The occupation of 3au in biacetyl from density matrices under an energy cap

Biacetyl, C₄H₆O₂, has the SMILES CC(=O)C(C)=O, whose order numbers its heavy atoms. The conformer taken has these (x, y, z) in Å and their images under x → −x and (y, z) → (−y, −z): C1 (0, 0.85, −1.79), C2 (0, −0.23, −0.74), O3 (0, −1.43, −0.99), H on C1 (−0.88, 1.50, −1.66), H on C1 (0, 0.40, −2.78). Ĥ is the Coulomb Hamiltonian of 6 electrons (40 more are frozen) in 8 orbitals: 9bu² 2bg² 10ag² of Hartree–Fock (RHF) in cc-pVDZ, and the lowest 5 of the 13 virtual combinations closest to the STO-3G space. Its rounded integrals define a finite-basis problem, not the continuum one. Energies are in mEh, with totals counted from E(RHF) = −304.710 Eh. The Fock levels are 9bu −501, 2bg −498, 10ag −408, 3au 142, 3bg 298, 10bu 495, 11ag 596 (32% on H) and 11bu 599 (30% on H). Percentages are uncertified weights of orbitals on atoms (all H together) and, below, of vectors in excitations i → a of the RHF determinant (only the largest are listed).

ψ is the lowest of 318 ¹Ag states (in C₂h), and A is the occupation of 3au, the number of electrons in that orbital. Operators are projected on these states. Enclose ⟨A⟩ in ψ by semidefinite programs over the 319 elements of the one- and two-electron density matrices, given the electron number N, the spin S and an upper bound U on the energy. Bounds are rounded outwards. Widths are taken from the printed bounds; other table entries, intermediate steps and diagnostics use unrounded values.

The one-electron matrix of A has the rounded eigenvalues 0 (×7), 1. Filling the unrounded ones from either end with 3 pairs gives A₋ = 0 ≤ A ≤ A₊ = 2. Every state has ⟨O†O⟩ ≥ 0 for O ~ aa (D), a†a† (Q) and a†a (G), and ⟨O†O + OO†⟩ ≥ 0 for aaa (T1) and a†aa (T2). For O ~ a†a that keep its spin and spatial symmetry, the eigenstate ψ also obeys 5 Brillouin equations ⟨[Ĥ, O]⟩ = 0 (B) and, being the lowest, stability, ⟨[O†, [Ĥ, O]]⟩ ≥ 0 (St). So ⟨A⟩ lies between the extremes of A over all density matrices that pass these tests and have ⟨Ĥ⟩ ≤ U; no gap is needed. With U = −14.29, from full CI, verified dual solutions give these intervals, whose widths are in units of 0.0212, the distance from RHF's 0 to the uncertified true 0.0212:
conditions | largest block | seconds | energy ≥ | ⟨A⟩ | width
D and occupations ≤ 2 | 13 | 0.35 | −1273 | [A₋, A₊] | 94
DQ | 13 | 0.57 | −43 | [A₋, 1.25] | 59
DQG | 18 | 1.2 | −16.3 | [0.006, 0.051] | 2.1
DQG + B | 18 | 1.1 | −16.3 | [0.006, 0.051] | 2.1
DQG + T1 + T2 | 132 | 30 | −14.341 | [0.0182, 0.0248] | 0.31
DQG + T1 + T2 + B | 132 | 26 | −14.341 | [0.0182, 0.0248] | 0.31

B removes under 3% of the DQG width. It cannot raise the energy bound, since the relaxed set is closed under orbital rotations. T1 and T2 take the distance from that bound to U from 2.01 to 0.051, for which a square-root law predicts a width of 0.045×√(0.051/2.01) ≈ 0.0072; it is 0.0066. Keeping occupations between 0 and 2, DQG + B gives [0.00, 0.11] without D, [0.005, 0.083] without Q and [A₋, 1.25] without G.

On states of this N and S, with the squares O†O sorted by O's spin, the DQG certificates read, with rounded multipliers, A − 0.006 ⪰ 0.00246(U − Ĥ) + squares, whose mean in ψ includes 54% from singlet G, 17% from singlet Q and 14% from singlet D; and 0.051 − A ⪰ 0.00904(U − Ĥ) + squares, whose mean in ψ includes 50% from singlet G, 20% from singlet D and 16% from singlet Q. DQG's extreme one-electron density matrices (uncertified) differ most in:
element | of A | at the minimum | in ψ | at the maximum
3au | 1 | 0.006 | 0.021 | 0.051
2bg | 0 | 1.990 | 1.977 | 1.959
10ag | 0 | 1.996 | 1.997 | 1.982
2bg–3bg | 0 | −0.002 | 0.009 | 0.010
The minimum has a violated doublet T2 condition, led by a†(3au) a(3bg) a(2bg). The maximum has a violated doublet T2 condition, led by a†(3au) a(3bg) a(2bg).

Looser caps give these intervals, beside the extremes over genuine states under the same cap:
cap U | all ¹Ag states (uncertified) | DQG | DQG + B | DQG + B + St
none | – | [A₋, A₊] | [A₋, A₊] | [A₋, A₊]
0 (RHF) | [0.00, 0.12] | [A₋, 0.15] | [A₋, 0.15] | [A₋, 0.15]
−14.1 (CISD) | [0.015, 0.028] | [0.005, 0.053] | [0.005, 0.053] | [0.005, 0.053]
−14.29 (full CI) | [0.0203, 0.0221] | [0.006, 0.051] | [0.006, 0.051] | [0.006, 0.051]